Certifying the spin gap of an open chain of 10 sites in the Hubbard model

The 10 sites have one orbital each, and the nine bonds are 1–2–…–10. The Hamiltonian is H = −t Σ hᵢⱼ + U Σ nᵢ↑nᵢ↓, where hᵢⱼ = Σσ (c†ᵢσ cⱼσ + h.c.) hops along a bond. Here t = 1 and U = 1, so energies are in units of t.

For eight electrons in this finite lattice model, E(S) is the lowest energy with total spin S. Which spin lies lowest, and by how much?

Bounds are rounded outwards (lower ones down, upper ones up). Gaps and percentages come from the rounded numbers.

The one-electron levels are ±1.9190, ±1.6825, ±1.3097, ±0.8308 and ±0.2846, so eight free electrons close a shell below a gap of 0.5462. Site by site, the frontier orbitals are (0.39, 0.32, −0.12, −0.42, −0.23, 0.23, 0.42, 0.12, −0.32, −0.39) at −0.8308 and (0.42, 0.12, −0.39, −0.23, 0.32, 0.32, −0.23, −0.39, 0.12, 0.42) at −0.2846. The table has the first four of the five possible spins.

S | multiplets | free electrons | E(S) ≤ (Lanczos vector)
0 | 13,860 | −11.48 | −10.020
1 | 20,790 | −10.94 | −9.584
2 | 8,250 | −9.34 | −8.269
3 | 1,155 | −6.83 | −6.208

The trial states suggest Δ = E(1) − E(0) ≈ 0.436, but a positive lower bound on Δ needs a lower bound on E(1) above −10.020. We minimize ⟨H⟩ over moments for which ⟨A†B⟩ is a positive semidefinite matrix, and verify the dual solution in interval arithmetic. The sector enters as ⟨A†Z⟩ = 0 for Z = Σnᵢ − 8 and the total Sᶻ − S and S⁺, which annihilate a multiplet's top state. Moments are averaged over the symmetry (1↔10, 2↔9, 3↔8, 4↔7, 5↔6). Rung 0 draws A and B from 1, cᵢσ, nᵢ, nᵢ↑nᵢ↓, cᵢ↑cᵢ↓ and the spins Sᵢ, and each later rung adds a family, all together with adjoints, spin-rotated images and i ↔ j.

rung | added | moments | seconds | E(0) ≥ | E(1) ≥ | Δ ≥ | Δ ≤
0 | – | 180 and 325 | 0.1 | −11.485 | −10.938 | −0.918 | 1.901
1 | nᵢ↓cᵢ↑ on the 10 sites | 250 and 465 | 0.2 | −10.182 | −9.752 | 0.268 | 0.598
2 | Sᶻᵢcⱼ↑ + S⁻ᵢcⱼ↓ on the 9 bonds | 466 and 909 | 0.5 | −10.086 | −9.653 | 0.367 | 0.502
3 | Sᶻᵢcₖ↑ + S⁻ᵢcₖ↓ on the 8 pairs i, k two bonds apart | 756 and 1543 | 2.1 | −10.060 | −9.633 | 0.387 | 0.476
4 | c†ᵢσ cⱼσ′ and cᵢσ cⱼσ′ on the 9 bonds | 981 and 2134 | 4.7 | −10.056 | −9.629 | 0.391 | 0.472
5 | nᵢcⱼ↑ on the 9 bonds | 1391 and 2969 | 11 | −10.047 | −9.613 | 0.407 | 0.463
6 | c†ⱼ↓cᵢ↑cᵢ↓ on the 9 bonds | 1914 and 4022 | 25 | −10.034 | −9.599 | 0.421 | 0.450

Rung 1 is the first to prove Δ > 0, and the last bracket is 6.7% as wide as the expected gap. For the other spins, rung 0 without the condition on S⁺ gives E(S) ≥ −9.344 for all S ≥ 2. So the ground state is a singlet, and these bounds put every other spin at least 0.421 higher. The differences of each rung's two lower bounds, 0.430, 0.433, 0.427, 0.427, 0.434 and 0.435 from rung 1 on, are only estimates. At rung 4, a rotation-invariant mixture with only ⟨S²⟩ ≥ 2 has 981 moments and gives E(1) ≥ −9.994, a loss of 0.365. Keeping Sᶻ = 1 but dropping the condition on S⁺ gives −9.629, with no loss at these digits.

Some uncertified moments at rung 6, beside the symmetry-averaged trial states', are:

moment | S = 0, optimum | S = 0, trial | S = 1, optimum | S = 1, trial
⟨Sᶻ₁⟩ | 0.000 | 0.000 | 0.189 | 0.191
⟨Sᶻ₂⟩ | 0.000 | 0.000 | 0.041 | 0.039
⟨Sᶻ₃⟩ | 0.000 | 0.000 | 0.080 | 0.080
⟨Sᶻ₄⟩ | 0.000 | 0.000 | 0.115 | 0.116
⟨Sᶻ₅⟩ | 0.000 | 0.000 | 0.075 | 0.073
⟨h₁₂⟩ | 1.491 | 1.498 | 1.333 | 1.339
⟨h₂₃⟩ | 1.157 | 1.155 | 1.161 | 1.161
⟨h₃₄⟩ | 1.143 | 1.141 | 1.196 | 1.198
⟨h₄₅⟩ | 1.334 | 1.342 | 1.037 | 1.030
⟨h₅₆⟩ | 1.056 | 1.048 | 1.326 | 1.339
electrons per orbital at −1.3097 | 1.976 | 1.979 | 1.970 | 1.980
electrons per orbital at −0.8308 | 1.944 | 1.965 | 1.006 | 0.998
electrons per orbital at −0.2846 | 0.047 | 0.025 | 0.982 | 0.993
electrons per orbital at 0.2846 | 0.019 | 0.016 | 0.029 | 0.016

For other values of U the first rungs give these lower bounds on Δ.

U | E(0) ≤ | E(1) ≤ | difference | rung 1 | rung 2 | rung 3 | rung 4
−8 | −34.920 | −29.626 | 5.294 | 3.551 | 4.119 | 4.334 | 4.542
−2 | −15.530 | −14.509 | 1.021 | 0.526 | 0.669 | 0.729 | 0.827
2 | −8.871 | −8.509 | 0.362 | −0.133 | 0.167 | 0.216 | 0.226
4 | −7.304 | −7.040 | 0.264 | −0.826 | −0.154 | −0.073 | −0.052
8 | −5.788 | −5.626 | 0.162 | −1.581 | −0.475 | −0.359 | −0.336
16 | −4.762 | −4.674 | 0.088 | −2.088 | −0.702 | −0.547 | −0.534